Freezing one spin at a time: a lower bound for 1,2,4-triazine in the Hubbard model

The molecule is C₃H₃N₃, with the SMILES c1cnncn1. Its six heavy atoms, numbered in that order, have one π orbital each, and the six bonds are 1–2–3–4–5–6 and 1–6. The Hamiltonian is H = −t Σ hᵢⱼ + Σ εᵢnᵢ + U Σ nᵢ↑nᵢ↓, where hᵢⱼ = Σσ (c†ᵢσ cⱼσ + h.c.) hops along a bond. Here t = 1 and U = 1, so energies are in units of t. The site energy εᵢ is −0.5 on nitrogens 3, 4 and 6, and 0 elsewhere.

We bound E₀, the lowest energy of this finite lattice model with six π electrons, from below using only 6×6 matrices.

Bounds are rounded outwards (lower ones down, upper ones up, after a tiny safety margin that can shift even round values), unless marked “about”. Gaps and percentages come from the printed numbers.

The Hückel levels are −2.279, −1.400, −1.115, 0.615, 0.900 and 1.779, so six free electrons close a shell below a gap of 1.730. Minimizing the one-body part and the interaction separately gives about −9.59. From above, the best determinant found gives −8.0699 and a Lanczos vector of spin 0 over 400 determinants gives E₀ ≤ −8.1683, a correlation energy of 0.0984.

Every multiplet has a state with three electrons of each spin. Write H = H↑ + H↓, where H↑ has the up spins' one-body terms and half of the interaction. The down electrons don't move in H↑ (a Falicov–Kimball model), so its minimum is found by freezing them on three atoms, raising those by 0.5, and filling the lowest three levels. H↓ has the same minimum. There are 20 patterns, and all were bounded in interval arithmetic in <0.01 s. These are the lowest eight and the highest two. A bond is cut if just one of its ends holds a frozen electron.

frozen on | equivalent patterns | bonds cut | moving electrons there | energy ≥
{1, 2, 5} | 1 | 4 | 1.13 | −4.1791
{1, 3, 5} | 1 | 6 | 1.11 | −4.1685
{2, 3, 5} | 1 | 4 | 1.26 | −4.1232
{1, 4, 5} | 1 | 4 | 1.26 | −4.1232
{1, 2, 3} | 1 | 2 | 1.30 | −4.1103
{1, 5, 6} | 1 | 2 | 1.30 | −4.1103
{2, 4, 5} | 1 | 4 | 1.28 | −4.1101
{1, 2, 4} | 1 | 4 | 1.28 | −4.1070
{4, 5, 6} | 1 | 2 | 1.42 | −4.0482
{3, 4, 6} | 1 | 4 | 1.50 | −4.0001

With {1, 2, 5} frozen, the filled levels are −2.113, −1.308 and −0.758, and the next is 0.758. Before rounding, the filled levels add up to the table's first energy, so E₀ ≥ 2×(−4.1791) = −8.3582. That closes 87% of the distance from −9.59 to the upper bound and leaves 193% of the correlation energy.

Nothing yet makes the frozen and the moving electrons share one density, as the two spins do at Sᶻ = 0 in any multiplet. Adding Σ wᵢ(nᵢ↑ − nᵢ↓) to H↑ and subtracting it from H↓ leaves H unchanged, and keeps the halves mirror images. A moving electron now pays wᵢ and a frozen one −wᵢ. The table gives densities per spin and atom for the pattern above, each rounded on its own, and tuned values of w, with w₁ = 0.

atom | frozen | moving | trial state | w
1 | 1 | 0.36 | 0.45 | 0
2 | 1 | 0.41 | 0.47 | −0.01
3 | 0 | 0.59 | 0.53 | 0.05
4 | 0 | 0.64 | 0.55 | 0.05
5 | 1 | 0.35 | 0.44 | −0.02
6 | 0 | 0.65 | 0.56 | 0.07

lowest patterns now | bonds cut | filled levels' sum ≥ | Σw over the pattern | energy ≥
{1, 3, 5} | 6 | −4.0799 | 0.03 | −4.1099
{2, 4, 6} | 6 | −3.9954 | 0.11 | −4.1054
{1, 3, 6} | 4 | −3.9853 | 0.12 | −4.1053
{3, 4, 6} | 4 | −3.9309 | 0.17 | −4.1009
{1, 4, 6} | 4 | −3.9741 | 0.12 | −4.0941
{1, 3, 4} | 4 | −3.9893 | 0.1 | −4.0893

So E₀ ≥ 2×(−4.1099) = −8.2198, and the gap shrinks by 73%, to 52% of the correlation energy. For other U and electron numbers N the same steps give:

U | N | a lowest pattern at w = 0 | bonds cut | E₀ ≥ | with tuned w | E₀ ≤ (determinant)
−4 | 6 | {2, 4, 6} | 6 | −17.981 | −17.740 | −16.829
0.5 | 6 | {1, 2, 5} | 4 | −8.949 | −8.869 | −8.827
2 | 6 | {1, 3, 5} | 6 | −7.353 | −7.133 | −6.558
4 | 6 | {1, 3, 5} | 6 | −5.981 | −5.639 | −4.355
8 | 6 | {1, 2, 5} | 4 | −4.713 | −4.109 | −2.980
16 | 6 | {1, 2, 5} | 4 | −3.930 | −2.951 | −2.247
1 | 4 | {2, 5} | 4 | −7.089 | −6.801 | −6.581
1 | 8 | {1, 2, 4, 5} | 4 | −6.089 | −5.801 | −5.581